Lowest level of a quantum-well structure with 150 meV barriers

In this cross-section the outer rectangles reach to infinity. The inner columns are 6, 6 and 4 nm wide, and the inner rows, from the top, 4 and 5 nm high.

  1    2    3    4    5
 [6]  [7]   8   [9] [10]
 11  [12] [13] [14]  15
 16  [17]  18   19   20

Brackets mark the well material, with V = 0 and effective mass m = 0.067. Elsewhere V = 150 meV and m = 0.084. Bound the lowest level E of −∇·c∇ + V in the plane, where c = (38.1/m) meV·nm², and its binding energy below the continuum of the quantum wells. Then bound the probabilities of some well-occupied rectangles.

Bounds, including those on the binding energy and probabilities, are rounded outwards (lower ones down, upper ones up). Gaps, binding energies and the probabilities' ranges come from the printed bounds.

In meV and nm, c = 568.7 in the well and 453.6 outside. Motion along any one column or row costs at least that line's one-dimensional lowest level ε.

line | well widths | ε ≥
column 1, 6, 11, 16 | 4 nm | 75.2
column 2, 7, 12, 17 | unbounded | 0
column 3, 8, 13, 18 | 5 nm | 61.3
column 4, 9, 14, 19 | 9 nm | 31
column 5, 10, 15, 20 | 4 nm | 75.2
row 1, 2, 3, 4, 5 | no well | 150
row 6, 7, 8, 9, 10 | unbounded and unbounded | 0
row 11, 12, 13, 14, 15 | 16 nm | 13.4
row 16, 17, 18, 19, 20 | 6 nm | 50.7

The outermost lines put the continuum's edge between 50.7143 and 50.7144. With ε as the potential along the other axis, and the smaller c throughout, the adiabatic bound is E ≥ 32.2 by columns and 29.8 by rows. Hard walls around a 6 nm strip give E ≤ 568.7×π²/36 ≤ 156.0, too high to show binding.

Hersch's method gives each shared border its own number p, and adds p∫ψ² over that border to the energy on one side and −p∫ψ² on the other, which changes nothing in total. Each rectangle then separates into intervals with these Robin coefficients at their ends (c∂ψ/∂n + pψ = 0), and E is at least the lowest rectangle's level. The table gives each interval's two coefficients and its ground state, with rounded constants and coordinates measured within the rectangle, and adds up the exact levels, each rounded down.

rectangle | x ends: ground state | y ends: ground state | level ≥
1 | (open, −50): exp(0.110x) | (−210, open): exp(−0.463y) | 150 − 5.6 − 97.3 = 47.1
2 | (50, 125): cos(0.224x − 0.46) | (−240, open): exp(−0.529y) | 150 + 22.7 − 127.0 = 45.7
3 | (−125, −65): cosh(0.313(6−x) − 0.50) | (−165, open): exp(−0.364y) | 150 − 44.4 − 60.1 = 45.5
4 | (65, 50): cos(0.241x − 0.54) | (−240, open): exp(−0.529y) | 150 + 26.3 − 127.0 = 49.3
5 | (−50, open): exp(−0.110x) | (−210, open): exp(−0.463y) | 150 − 5.6 − 97.3 = 47.1
6 | (open, −95): exp(0.167x) | (95, 210): cos(0.329y − 0.47) | −15.9 + 61.3 = 45.4
7 | (95, 115): cos(0.227x − 0.63) | (−55, 240): sin(0.167(4−y) + 0.38) | 29.3 + 15.9 = 45.2
8 | (−115, −60): cosh(0.295(6−x) − 0.48) | (−170, 165): cosh(0.375(4−y) + 2.1) | 150 − 39.6 − 64.0 = 46.4
9 | (60, 100): cos(0.252x − 0.40) | (−70, 240): sin(0.127(4−y) + 0.29) | 36.0 + 9.2 = 45.2
10 | (−100, open): exp(−0.176x) | (105, 210): cos(0.335y − 0.50) | −17.6 + 63.6 = 46.0
11 | (open, −185): exp(0.408x) | (15, −95): cosh(0.240y + 0.14) | 150 − 75.5 − 26.2 = 48.3
12 | (185, 45): cos(0.220x − 0.98) | (40, 55): cos(0.176y − 0.38) | 27.5 + 17.6 = 45.1
13 | (−45, 75): sinh(0.0386(6−x) + 0.30) | (120, 170): cos(0.288y − 0.63) | −0.9 + 47.0 = 46.1
14 | (−75, 190): sin(0.0715(4−x) + 0.21) | (230, 70): cos(0.277y − 0.97) | 2.9 + 43.7 = 46.6
15 | (−190, open): exp(−0.419x) | (120, −105): sinh(0.228y + 1.3) | 150 − 79.6 − 23.6 = 46.8
16 | (open, −215): exp(0.474x) | (open, −15): exp(0.0331y) | 150 − 102.0 − 0.5 = 47.5
17 | (215, 180): cos(0.291x − 0.92) | (open, −40): exp(0.0703y) | 48.0 − 2.9 = 45.1
18 | (−180, 35): cosh(0.401(6−x) + 0.19) | (open, −120): exp(0.265y) | 150 − 73.1 − 31.8 = 45.1
19 | (−35, 180): sin(0.185(4−x) + 0.44) | (open, −230): exp(0.507y) | 150 + 15.4 − 116.7 = 48.7
20 | (−180, open): exp(−0.397x) | (open, −120): exp(0.265y) | 150 − 71.5 − 31.8 = 46.7

Hence E ≥ 45.1, set by rectangles 12, 17 and 18. Subdividing tightens this. Each row below uses the optimal p on its grid for the lower bound, and Rayleigh–Ritz with piecewise biquadratic functions for the upper one. Those end in exponential tails.

parts per inner side | per open side | numbers p | lower | upper | gap/binding | time
1 | 1 | 31 | 45.61 | 51.01 | 154% | 6 ms
2 | 2 | 142 | 46.79 | 47.78 | 28% | 20 ms
4 | 4 | 604 | 47.09 | 47.22 | 3.7% | 50 ms
8 | 8 | 2488 | 47.168 | 47.198 | 0.85% | 0.2 s
16 | 17 | 10676 | 47.1892 | 47.1964 | 0.20% | 1.2 s

It binds by 3.5179 to 3.5252 meV (the table divides by the first), where the adiabatic bound allows 18.6 and the certificate 5.7.

Add a potential ±v where the ground state has probability P. As a trial state it gives E(±v) ≤ E ± vP, so with E ≤ 47.1964, Hersch's lower bounds on E(+v) and E(−v) confine P.

place | v | E(+v) ≥ | E(−v) ≥ | proved range of P | best trial state
17 | 1 | 47.4815 | 46.8349 | 28.5% to 36.2% | 32.4%
12 | 2 | 47.6634 | 46.6522 | 23.3% to 27.3% | 25.3%
13 | 2 | 47.4264 | 46.8977 | 11.5% to 15.0% | 13.2%
7 | 5 | 47.6095 | 46.6753 | 8.2% to 10.5% | 9.3%
the barrier | 5 | 47.8461 | 46.4708 | 12.9% to 14.6% | 13.8%